Magnetization steps of spins 1/2 on a ring of 13 with third-neighbour bonds

All 13 sites have spin s = 1/2. H = Σ J Sᵢ·Sⱼ over 26 bonds:
J = 1 on the path 1–2–…–13, 1–4, 1–11, 1–13, 2–5, 2–12, 3–6, 3–13, 4–7, 5–8, 6–9, 7–10, 8–11, 9–12, 10–13
Bound the lowest energy E(S) of each total spin. With M the total Sᶻ, which M are provably the ground state's in H − hM?

Bounds on E(S) are rounded outwards (lower ones down, upper ones up), and the largest ε is rounded up. Gaps, steps and percentages come from the printed numbers.

The polarized state has E(13/2) = 26×0.25 = 6.5. A magnon Σ uᵢS⁻ᵢ lowers this by ε if εuᵢ = Σⱼ J sⱼ(uᵢ − uⱼ). Here Σⱼ J sⱼ is 2 on every site, which leads to ε(ε⁶ − 13ε⁵ + (273/4)ε⁴ − (741/4)ε³ + (4381/16)ε² − (6669/32)ε + 4069/64)² = 0. The largest ε is just under 3.7195 (2-fold). Magnons are bosons whose hard cores and SᶻSᶻ repulsion (J > 0) only raise the energy, so E(13/2 − k) ≥ 6.5 − 3.7195k, and ε is the saturation field.

For S = 5/2, split H − 2M into solvable pieces and their symmetry images, whose minima add up to a lower bound. S(A) sums the spins on the sites A, and a ⊗ b → c gives the sizes of two spins and of their sum. M′ is a piece's own M:
  0.5 S(1,3)·S(4,13) − 0.5M′ is least at 1 ⊗ 1 → 0: 0.5×(−2) − 0.5×0 = −1 [13 images]
Bonds in several pieces get their full J: 2×0.5 = 1 on 1–2, 1–4 (and bonds equivalent by symmetry). The pieces' fields total 4×0.5 = 2 on every site. The sum is −13×1 = −13, so at M = S, E(S) ≥ −13 + 2S.

A moment bound minimizes ⟨H⟩ requiring only ⟨O†O⟩ ≥ 0 for spin polynomials O of a given degree (at degree 3, scalars and vectors on connected sites), and that S² acts as S(S+1) in the moments used. From degree 2 it also uses two facts about a sector's lowest state: ⟨[H, Sᵢ·Sⱼ×Sₖ]⟩ = 0, and ⟨[O, [H, O]]⟩ ≥ 0 for O = Σ c Sᵢ·Sⱼ. At S = 5/2 the sizes are 6 (<0.1 s), 111 (0.1 s) and 771 (1 s) moments. Certified bounds on E(S), with the pieces retuned for each S:
S | multiplets | magnons ≥ | pieces ≥ | degree 1 ≥ | degree 2 ≥ | degree 3 ≥ | trial ≤
11/2 | 12 | 2.780 | 2.500 | −6.537 | 2.780 | 2.780 | 2.781
9/2 | 65 | −0.939 | −1.500 | −9.684 | −0.810 | −0.689 | −0.530
7/2 | 208 | −4.659 | −5.375 | −12.259 | −3.715 | −3.586 | −3.294
5/2 | 429 | −8.378 | −8.000 | −14.262 | −5.944 | −5.845 | −5.507
3/2 | 572 | −12.098 | −9.750 | −15.692 | −7.543 | −7.453 | −7.161
1/2 | 429 | −15.817 | −9.750 | −16.551 | −8.466 | −8.338 | −8.276

Relative to the spectrum's width, about 6.5 + 8.276 = 14.776, the worst gaps to the trial energies are 51% for magnons (at S = 1/2), 18% for pieces (at S = 3/2), 63% for degree 1 (at S = 11/2), 3.0% for degree 2 (at S = 5/2) and 2.3% for degree 3 (at S = 5/2).

M = S is lowest wherever its trial energy − hS is below the lower bound − hS′ of every other spin S′. That proves these steps below saturation:
  M = 1/2 between h = 0 and −7.453 + 8.276 = 0.823
  M = 3/2 between h = −7.161 + 8.338 = 1.177 and −5.845 + 7.161 = 1.316
  M = 7/2 between h = −3.294 + 5.845 = 2.551 and −0.689 + 3.294 = 2.605
  M = 9/2 between h = −0.53 + 3.586 = 3.056 and 2.78 + 0.53 = 3.31
  M = 11/2 between h = 2.781 + 0.689 = 3.47 and 6.5 − 2.781 = 3.719
The widest of these, at 1/13 of the full M, spans 22% of the saturation field. The table leaves M = 5/2 undecided.